Mean-field theory and entanglement in the XYZ model on an open chain of four sites

Each site has a spin ½ with Pauli matrices X, Y, Z, and a string is a product of these. Is the lowest energy of a product of single-site states also a lower bound on the lowest eigenvalue E₀?
  (a) H = −X₁X₂ − 4X₂X₃ − X₃X₄ − Y₁Y₂ − Y₂Y₃ − Y₃Y₄ + 3Z₁Z₂ + 3Z₂Z₃ + 3Z₃Z₄
  (b) H = 4X₁X₂ + 4X₂X₃ + 4X₃X₄ + Y₁Y₂ + Y₂Y₃ + Y₃Y₄ + 3Z₁Z₂ + 3Z₂Z₃ + 3Z₃Z₄

Bounds are rounded outwards (lower ones down, upper ones up). Percentages come from the rounded numbers as printed.

(a) Such a product, with Bloch vectors (xᵢ, yᵢ, zᵢ), has the energy E = −x₁x₂ − 4x₂x₃ − x₃x₄ − y₁y₂ − y₂y₃ − y₃y₄ + 3z₁z₂ + 3z₂z₃ + 3z₃z₄. Each vector has length at most 1, so with one Lagrange multiplier for each site,
  L = 3(x₁² + y₁² + z₁²) + 6(x₂² + y₂² + z₂²) + 6(x₃² + y₃² + z₃²) + 3(x₄² + y₄² + z₄²) ≤ 18,
and completing the squares gives
  2E + L = 3(z₁ + z₂)² + 3(z₂ + z₃)² + 3(z₃ + z₄)² + (1/3)(3x₁ − x₂)² + (1/3)(−x₃ + 3x₄)² + (1/3)(3y₁ − y₂)² + (1/3)(−y₃ + 3y₄)² + (1/51)(17x₂ − 12x₃)² + (145/51)x₃² + (1/51)(17y₂ − 3y₃)² + (280/51)y₃².
So every product of single-site states, and every mixture of them, has E ≥ −9.

Now allow entanglement, and take these blocks side by side (unnormalized, with Z = 1 on ↑):
  |↑↓↓⟩ + 5|↓↑↓⟩ + 2|↓↓↑⟩ on sites 1, 2 and 3, with ⟨X₃⟩ = ⟨Y₃⟩ = 0, ⟨Z₃⟩ = ⟨Z₁Z₂⟩ = −11/15, ⟨X₁X₂⟩ = ⟨Y₁Y₂⟩ = 1/3, ⟨X₂X₃⟩ = ⟨Y₂Y₃⟩ = 2/3, ⟨Z₂Z₃⟩ = −14/15
  |↑⟩ on site 4, with ⟨X₄⟩ = ⟨Y₄⟩ = 0, ⟨Z₄⟩ = 1
A term's mean is the product of its parts' means in the blocks. This gives ⟨H⟩ = −1/3 − 4·(2/3) − 1/3 − 2/3 + 3·(−11/15) + 3·(−14/15) + 3·(−11/15) = −56/5 = −11.2. That is 24% deeper than the bound on products. So mean-field theory gives no lower bound, and every ground state is entangled.

On any set of mutually anticommuting strings P, Σ⟨P⟩² ≤ 1, because the operator Σ⟨P⟩P has the mean Σ⟨P⟩² and squares to that same number. These inequalities can be added with weights. The weighted sets
  3 × {X₂X₃, Z₁Z₂}
  1 × {X₁X₂, Z₂Z₃}
  1 × {Y₁Y₂, Z₂Z₃}
  1 × {X₃X₄, Z₂Z₃}
  2 × {X₂X₃, Z₃Z₄}
  1 × {Y₂Y₃, Z₃Z₄}
  1 × {Y₃Y₄, Z₂Z₃}
add up to ⟨X₁X₂⟩² + 5⟨X₂X₃⟩² + ⟨X₃X₄⟩² + ⟨Y₁Y₂⟩² + ⟨Y₂Y₃⟩² + ⟨Y₃Y₄⟩² + 3⟨Z₁Z₂⟩² + 4⟨Z₂Z₃⟩² + 3⟨Z₃Z₄⟩² ≤ 10. By Cauchy–Schwarz, with each squared coupling divided by its coefficient in that sum,
  ⟨H⟩² ≤ 10·(1 + 16/5 + 1 + 1 + 1 + 1 + 9/3 + 9/4 + 9/3) = 329/2,
so all states have ⟨H⟩ ≥ −√658/2 ≥ −12.8258.

Hence −12.8258 ≤ E₀ ≤ −11.2, a gap of 15% of the trial energy's depth below the spectrum's mean (at 0). Numerically (uncertified) E₀ ≈ −12.4040, so the upper bound has 74% of the slack.

(b) Here E = 4x₁x₂ + 4x₂x₃ + 4x₃x₄ + y₁y₂ + y₂y₃ + y₃y₄ + 3z₁z₂ + 3z₂z₃ + 3z₃z₄. With
  L = 4(x₁² + y₁² + z₁²) + 8(x₂² + y₂² + z₂²) + 8(x₃² + y₃² + z₃²) + 4(x₄² + y₄² + z₄²) ≤ 24,
we have
  2E + L = 4(x₁ + x₂)² + 4(x₂ + x₃)² + 4(x₃ + x₄)² + (1/4)(4y₁ + y₂)² + (1/4)(y₃ + 4y₄)² + (1/4)(4z₁ + 3z₂)² + (1/4)(3z₃ + 4z₄)² + (1/92)(23z₂ + 12z₃)² + (385/92)z₃² + (1/124)(31y₂ + 4y₃)² + (945/124)y₃².
So every product of single-site states has E ≥ −12.

Now allow entanglement, and take these blocks side by side:
  |↑↓⟩ − |↓↑⟩ on sites 1 and 2, with ⟨X₂⟩ = ⟨Y₂⟩ = ⟨Z₂⟩ = 0, ⟨X₁X₂⟩ = ⟨Y₁Y₂⟩ = ⟨Z₁Z₂⟩ = −1
  |↑↓⟩ − |↓↑⟩ on sites 3 and 4, with ⟨X₃⟩ = ⟨Y₃⟩ = ⟨Z₃⟩ = 0, ⟨X₃X₄⟩ = ⟨Y₃Y₄⟩ = ⟨Z₃Z₄⟩ = −1
This gives ⟨H⟩ = 4·(−1) + 4·(−1) − 1 − 1 + 3·(−1) + 3·(−1) = −16. That is 33% deeper than the bound on products, so the ground state is entangled.

The weighted sets
  3 × {X₂X₃, Z₁Z₂}
  1 × {X₂X₃, Y₁Y₂}
  4 × {X₁X₂, Z₂Z₃}
  2 × {X₃X₄, Z₂Z₃}
  2 × {X₃X₄, Y₂Y₃}
  3 × {X₂X₃, Z₃Z₄}
  1 × {X₂X₃, Y₃Y₄}
add up to 4⟨X₁X₂⟩² + 8⟨X₂X₃⟩² + 4⟨X₃X₄⟩² + ⟨Y₁Y₂⟩² + 2⟨Y₂Y₃⟩² + ⟨Y₃Y₄⟩² + 3⟨Z₁Z₂⟩² + 6⟨Z₂Z₃⟩² + 3⟨Z₃Z₄⟩² ≤ 16. By Cauchy–Schwarz,
  ⟨H⟩² ≤ 16·(16/4 + 16/8 + 16/4 + 1 + 1/2 + 1 + 9/3 + 9/6 + 9/3) = 320,
so all states have ⟨H⟩ ≥ −8√5 ≥ −17.8886.

Hence −17.8886 ≤ E₀ ≤ −16, a gap of 12% of the trial energy's depth below the spectrum's mean (at 0). Numerically E₀ ≈ −17.5824, so the upper bound has 84% of the slack.